Gap of an XYZ ferromagnet at its factorizing field on the square lattice

Spins ½ sit on the square lattice (each site has 4 neighbours). H sums a term h over the bonds: P + 2Q, where P projects on |↑↑⟩ − 2|↓↓⟩ and Q on the singlet. Bound the least nonzero level Δ in the limit of large tori.

All bounds are rounded outwards (lower ones down, upper ones up). The percentage width comes from the printed bounds.

In Pauli matrices, h = 3/4 − (7/10)XX′ − (3/10)YY′ − (1/4)ZZ′ − (3/20)(Z + Z′). The two uniform products of |↑⟩ ± (√2/2)|↓⟩ have zero energy, and overlap by 1/3 per site.

Upper bounds. Call one ground state's spin 0 and the orthogonal spin 1. Then h gives 01 the energy 7/5 and 11 the energy 1/5, with amplitude −3/5 for 01 ↔ 10 and −√2/5 for 01 ↔ 11. Waves of a few flips become orthogonal to both ground states on large tori. One flip spread evenly over all sites costs 4 × 4/5 = 16/5. The normalized uniform waves of one flip and two on bonds have the matrix [[16/5,−4/5], [−4/5,43/5]], whose lowest level gives Δ ≤ 3.09. Bloch waves of all configurations within 1, 2 moves of one flip (3, 13 per cell, 0.04 s) give 3.09, 3.06, and 96.5% of the best one's weight is on single flips. Allowing up to 5 moves gains nothing in the first 3 digits.

Lower bounds come from H² ≥ γH. In H², products of disjoint bonds are ≥ 0, and adjacent ones obey {h,h′} ≥ −c(h + h′), with c set by the worse parity sector of three spins:
on ↓↑↑, ↑↓↑, ↑↑↓, ↓↓↓: h + h′ = [[6,−5,0,−2], [−5,10,−5,0], [0,−5,6,−2], [−2,0,−2,8]]/5, {h,h′} = [[10,−30,29,−18], [−30,50,−30,20], [29,−30,10,−18], [−18,20,−18,32]]/25, c = 19/30
Also h ≤ h² ≤ 2h. So each bond is left with γ = 1 − 6 × 19/30 ≈ −2.8, which proves nothing.

Knabe's argument squares the star of bonds at each site, which counts each adjacent pair once and each h² twice. The star of 4 has gap ≥ 0.909 (a root of 25x⁴ − 360x³ + 1697x² − 2874x + 1464). Then each bond is left with γ = 0.909 + 0.909 − 2 ≈ −0.18, which proves nothing.
The squares of bonds have gap ≥ 1.238 (a root of 25x³ − 275x² + 832x − 656). Square each instead, correct the count of h², and pay c for the adjacent pairs left over. Then each bond is left with γ = 2 × 1.238 − 2 − 2 × 19/30 ≈ −0.79, which proves nothing.

A semidefinite program instead splits H² − γH, sharing out its nearby products and each P and Q among clusters so that every cluster's operator is ≥ 0:
clusters added | shapes so far | unknown weights | Δ ≥ | seconds
three connected sites | 2 | 4 | fails (≈ −2.0) | 0.01
a site with its neighbours and all their mutual bonds | 3 | 8 | 0.640 | 0.02
loops of 4 sites | 4 | 12 | 1.16 | 0.03
all connected sets of 4 | 8 | 39 | 1.20 | 0.07
all connected sets of 5 | 19 | 165 | 1.75 | 0.2
two loops with a common bond, up to 7 sites | 20 | 179 | 2.17 | 0.3
Without the products of disjoint bonds, the last row would give 0.640.

So 2.17 ≤ Δ ≤ 3.06, a width of 29% of the upper bound.